A Delsarte–Yudin test of the axes through an eigenspace embedding of the Gewirtz graph as a ground state of exp(−2r)/r on ℝP¹⁹

N = 56 undirected axes in ℝ²⁰ act as classical particles. Two at an angle θ have the distance r = sin θ. The energy E sums exp(−2r)/r over all 1540 pairs, and E₀ is its minimum. The candidate is the axes through the vertices of the Gewirtz graph, which is distance-regular with intersection array {10, 9; 1, 2}, projected on the eigenspace −4 of its adjacency matrix and normalized.

Bounds are rounded outwards (lower ones down, upper ones up). Unlike other decimals, differences from a bound (also as percentages) use its printed value.

A vertex has 10, 45 others at graph distances 1, 2. The eigenvalue equation for the inner products t_i at distance i reads 10t₁ = −4, 1 + 9t₂ = −4t₁, so they are −2/5, 1/15. Their squares sum to 14/5 over all vertices, which confirms the dimension 56/(14/5) = 20. For axes these inner products are squared.

Write exp(−2r)/r as f(t), with t = cos²θ. The zonal polynomials of ℝP¹⁹ are P₁ = (20t − 1)/19, P₂ = (176t² − 44t + 1)/133, P₃ = (5824t³ − 3120t² + 360t − 5)/3059, … Decimals are calculated from unrounded values, and then rounded.
t | partners n | f | P₁ | P₂ | P₃
1/225 | 45 | 0.1362419 | −41/855 | 5843/961875 | −0.0011315
4/25 | 10 | 0.174496 | 11/95 | −137/11875 | −7627/6828125
So E/N = ½ Σ n f = 3.93792. The candidate's structure factors S_k = 1 + Σ n P_k are S₁ = 0, S₂ = 24752/21375, S₃ = 0.93791, so it's a 1-design. Any configuration's S_k are sums of squares, and for h = Σ c_k P_k,
2E/N = 56c₀ − h(1) + Σ n (f − h) + Σ_(k≥1) c_k S_k.
A bound needs h ≤ f and c₁, c₂, … ≥ 0.

Interpolating f at its own 1/225, 1/225, 4/25, 4/25 gives Newton coefficients 0.1362419, 0.2049707, 0.2632403, 0.3053905, and h = 0.1473656 + 0.2641098 P₁ + 0.2835811 P₂ + 0.1604034 P₃. It proves E₀/N ≥ 3.6985, and misses the candidate by (c₂S₂ + c₃S₃)/2 ≈ 0.239.

With S₁ = 0 the 55 partners have the mean t = 9/275, so Jensen's inequality suggests a tangent nearby. At t = 1/30, f = 0.1423547 and f′ = 0.21842, so the tangent is h = 0.145995 + 0.207499 P₁. The slack f − h = (t − 1/30)² f⁽²⁾(ξ)/2 is nonnegative, like every derivative of f. Hence E₀/N ≥ (56c₀ − h(1))/2 ≈ (56 × 0.145995 − 0.353494)/2, and
3.9111 ≤ E₀/N ≤ 3.9380.

These bounds differ by 0.0269, which is 23% of the 0.116 saved over random positions. Of the slack, 16.5% comes from t = 1/225 and 83.5% from t = 4/25. The candidate is not a ground state: numerical descent reaches a verified E/N ≤ 3.9121, which is below the candidate's E/N by 0.0258, or 96% of the gap. So 3.9111 ≤ E₀/N ≤ 3.9121.